Weighted clusters for the spin-1/2 Heisenberg model in a field on the trellis lattice with centred squares, J = (1, 1, 1, 1), h = 0.8

Spins 1/2 sit on the infinite trellis lattice with centred squares. Its 2D cell has three sites (A1, A2, B), and A1(1,0) is A1 shifted by (1,0) cells. Each cell's nine bonds form four symmetry classes:
class 1, J₁ = 1: A1–A1(1,0), A2–A2(1,0) (making chains)
class 2, J₂ = 1: A1–A2(0,−1), A1–A2(1,−1) (making chains)
class 3, J₃ = 1: A1–A2 (making dimers)
class 4, J₄ = 1: A1–B, A1–B(1,0), A2–B, A2–B(1,0) (spokes, making one-dimensional strands)
H = Σ J Sᵢ·Sⱼ − h Σ Sᶻᵢ counts each bond once, with h = 0.8 and ħ = 1. Bound the ground-state energy per site, e.

Bounds are rounded outwards (lower ones down, upper ones up), and the levels in the term-by-term sum down. Unless stated otherwise, gaps and percentages come from the printed numbers.

Let c₁, c₂, c₃, c₄ be the means of ⟨S·S⟩ over each class and m(A), m(B) those of ⟨Sᶻ⟩ over each letter's sites. Then e = (2/3)c₁ + (2/3)c₂ + (1/3)c₃ + (4/3)c₄ − (8/15)m(A) − (4/15)m(B). Let each bond take the field (4/35)|J| from an A site and 0.2 |J| from a B site. One bond splits by its total Sᶻ, with levels −0.75, 0.25, 19/140, 51/140 in classes 1, 2 and 3; −0.25 ± √(0.5² + (3/70)²), 13/140, 57/140 in class 4. Term by term, e ≥ −(5/3) × 0.75 − (4/3) × 0.7519 > −2.2526.

Any state bounds e from above. These repeat a unit along the given cell vectors, perhaps with commuting or disjoint gates on top, so that interval arithmetic can evaluate them on the infinite lattice.
optimized unit | repeated by | e ≤
15 unentangled spins | (3,−1) (2,1) | −0.4046
15 spins with 45 commuting gates exp(−iθSᶻSᶻ), one a bond, in local axes | (3,−1) (2,1) | −0.5276
one 12-site cluster | (3,1) (1,−1) | −0.5184
one 15-site cluster joined by three 4-site gates | (3,−1) (2,1) | −0.5462

For Anderson's cluster bound, spread one cell's total couplings, 2 for c₁, 2 for c₂, 1 for c₃, 4 for c₄, −1.6 for m(A) and −0.8 for m(B), over the matching terms in a cluster, to make an operator W. Averaged over its symmetry copies, ⟨W⟩ = 3e in the ground state, so e ≥ λ/3 for its lowest eigenvalue λ. The weights can be tuned, and other terms added with weights that cancel over equivalent places, since neither changes that average. These are five of 38 clusters tried with tuned weights, each the best trade-off of bound and simplicity in its size range, except IV, picked as a weaker contrast:
I, B with its four neighbours and two further sites: B, A1(−1,0), A1, A2(−1,0), A2, B(−1,0), A1(−1,1)
II, a class-4 bond with its seven neighbours: A1, B, A1(−1,0), A2, A2(−1,0), B(1,0), A2(0,−1), A1(1,0), A2(1,−1)
III, a class-3 bond with its ten neighbours: A1, A2, B, B(1,0), A1(1,0), A1(−1,0), A2(1,0), A2(−1,0), A1(0,1), A2(0,−1), A1(−1,1), A2(1,−1)
IV, a square with eight of its 13 neighbours: A1, A2, A2(1,0), A1(1,0), B, B(2,0), A1(0,1), A2(1,−1), A1(−1,0), A2(−1,0), A1(2,0), A2(2,0)
V, a class-3 bond with its ten neighbours and two further sites: A1, A2, B, B(1,0), A1(1,0), A1(−1,0), A2(1,0), A2(−1,0), B(−1,0), B(2,0), A1(0,1), A2(0,−1), A1(−1,1), A2(1,−1)

The table has certified lower bounds on e, with the number of free weights in brackets. The gap is from a row's best bound to the best trial state's energy, relative to that energy's magnitude, 0.5462.
cluster | sites | bonds by class | equal weights | tuned weights | added pair terms | added three-site terms | gap | seconds
I | 7 | 2+2+2+6 | −0.8752 | −0.7209 (13) | −0.7160 (35) | −0.7116 (102) | 30% | 1
II | 9 | 4+4+2+7 | −0.7757 | −0.6434 (20) | −0.6338 (64) | not run | 16% | 1
III | 12 | 6+8+3+8 | −0.7370 | −0.6262 (6) | −0.6191 (16) | −0.6150 (54) | 13% | 9
IV | 12 | 6+4+4+8 | −0.7634 | −0.7028 (5) | −0.6862 (13) | −0.6812 (36) | 25% | 4
V | 14 | 6+8+3+12 | −0.7253 | −0.6225 (8) | −0.6132 (26) | not run | 12% | 13
On V, tuned weights close 57% of the gap from −0.7253 and added pair terms 5.2%. The 9 sites of II beat the 12 of IV by 0.0474.

Number the sites of III from 1 to 12. Each row's terms share its weight evenly.
for | terms | equal weight | mean in a ground state of that W | tuned weight
c₁ | 1–5, 1–6, 2–7, 2–8 | 4/3 | −0.101 | 1.89
c₁ | 9–11, 10–12 | 2/3 | −0.280 | 0.11
c₂ | 1–10, 1–12, 2–9, 2–11 | 1 | −0.134 | 1.34
c₂ | 5–12, 6–10, 7–9, 8–11 | 1 | −0.318 | 0.66
c₃ | 1–2 | 1/3 | 0.133 | 0.82
c₃ | 5–7, 6–8 | 2/3 | −0.473 | 0.18
c₄ | 1–3, 1–4, 2–3, 2–4 | 2 | −0.378 | 2.77
c₄ | 3–6, 3–8, 4–5, 4–7 | 2 | −0.050 | 1.23
m(A) | 1, 2 | −0.32 | −0.256 | −1.02
m(A) | 5, 6, 7, 8 | −0.64 | 0.025 | −0.53
m(A) | 9, 10, 11, 12 | −0.64 | 0.195 | −0.05
m(B) | 3, 4 | −0.8 | 0.317 | −0.8
Equal weights let c₄ be −0.378 on 1–3 but −0.050 on the equivalent 3–6. Tuning gives these two terms the weights 0.69 and 0.31, and both means become −0.155 in a mixture of the tuned W's lowest states. For total Sᶻ = −1, 0, 1, 2, 3, W's lowest levels are −1.8670, −1.8779, −1.8792, −1.8724, −1.8166, and no other sector goes below the least of them. With these rounded weights, interval Cholesky factorization proves W ≥ −1.8793, so e ≥ −0.6265. The table's −0.6262 comes from a separate certificate, with the weights tuned to seven decimals.

That optimum still tells apart operators that the lattice makes equivalent. Added terms equalize the sets (a), (b) and (c) in turn, each the best of up to four tried, using three of the ten further free weights.
set | added terms | mean just before its turn | weight
(a) | SˣSˣ + SʸSʸ on 1–9, 1–11, 2–10, 2–12 | 0.015 | 0.28
(a) | SˣSˣ + SʸSʸ on 5–9, 6–11, 7–12, 8–10 | −0.050 | −0.28
(b) | Sᶻ₁Sᶻ₉, Sᶻ₂Sᶻ₁₂, Sᶻ₂Sᶻ₁₀, Sᶻ₁Sᶻ₁₁ | 0.026 | 0.36
(b) | Sᶻ₆Sᶻ₁₁, Sᶻ₈Sᶻ₁₀, Sᶻ₅Sᶻ₉, Sᶻ₇Sᶻ₁₂ | −0.024 | −0.36
(c) | Sᶻ₁Sᶻ₂ | −0.086 | 0.16
(c) | Sᶻ₅Sᶻ₇, Sᶻ₆Sᶻ₈ | −0.109 | −0.16
The twelve earlier weights are now 1.82, 0.18, 1.58, 0.42, 0.86, 0.14, 2.74, 1.26, −1.08, −0.45, −0.07, −0.8. With this rounding, W ≥ −1.8641, so e ≥ −0.6214, a gain of 0.0051. With unrounded weights, the three steps bring 30%, 59% and 11% of the gain. The table's −0.6191 comes from a separate certificate, with all 16 free weights tuned to seven decimals.

The best lower bound is the table's entry for V with added pair terms, whose certificate isn't printed. So −0.6132 ≤ e ≤ −0.5462, which is 0.1416 to 0.2086 below the unentangled state's −0.4046. Diagonalizing 15 sites with periods (3,−1) (2,1) gives an uncertified −0.5926.
uncertified mean | optimum of cluster V | best trial state | difference × coefficient in e
c₁ | −0.2329 | −0.2231 | 0.0065
c₂ | −0.1650 | −0.1163 | 0.0325
c₃ | −0.2163 | −0.2577 | −0.0138
c₄ | −0.1434 | −0.1010 | 0.0565
m(A) | 0.0110 | −0.0101 | 0.0113
m(B) | 0.2954 | 0.3932 | −0.0261
The last column adds up to 0.0669, which differs from cluster V's gap of 0.0670 owing to rounding.

Retuning cluster III, without added terms, at other values of h gives these bounds, beside some of its uncertified means:
h | e ≥ | m(A) | m(B)
0.2 | −0.5899 | 0.002 | 0.08
0.4 | −0.5979 | 0.004 | 0.14
0.6 | −0.6098 | 0.01 | 0.20
1 | −0.6486 | 0.01 | 0.36
1.2 | −0.6766 | 0.02 | 0.41
1.6 | −0.7413 | 0.04 | 0.44
Used as a trial state at another h, the original ground state has energy e + (−(2/3)m(A) − (1/3)m(B))(h − 0.8), which can't be below that row's bound. Since e ≤ −0.5462, h = 1.6 gives (2/3)m(A) + (1/3)m(B) ≤ (−0.7413 + 0.5462)/(−0.8) ≤ 0.244 and h = 0.2 gives (2/3)m(A) + (1/3)m(B) ≥ (−0.5899 + 0.5462)/0.6 ≥ −0.073.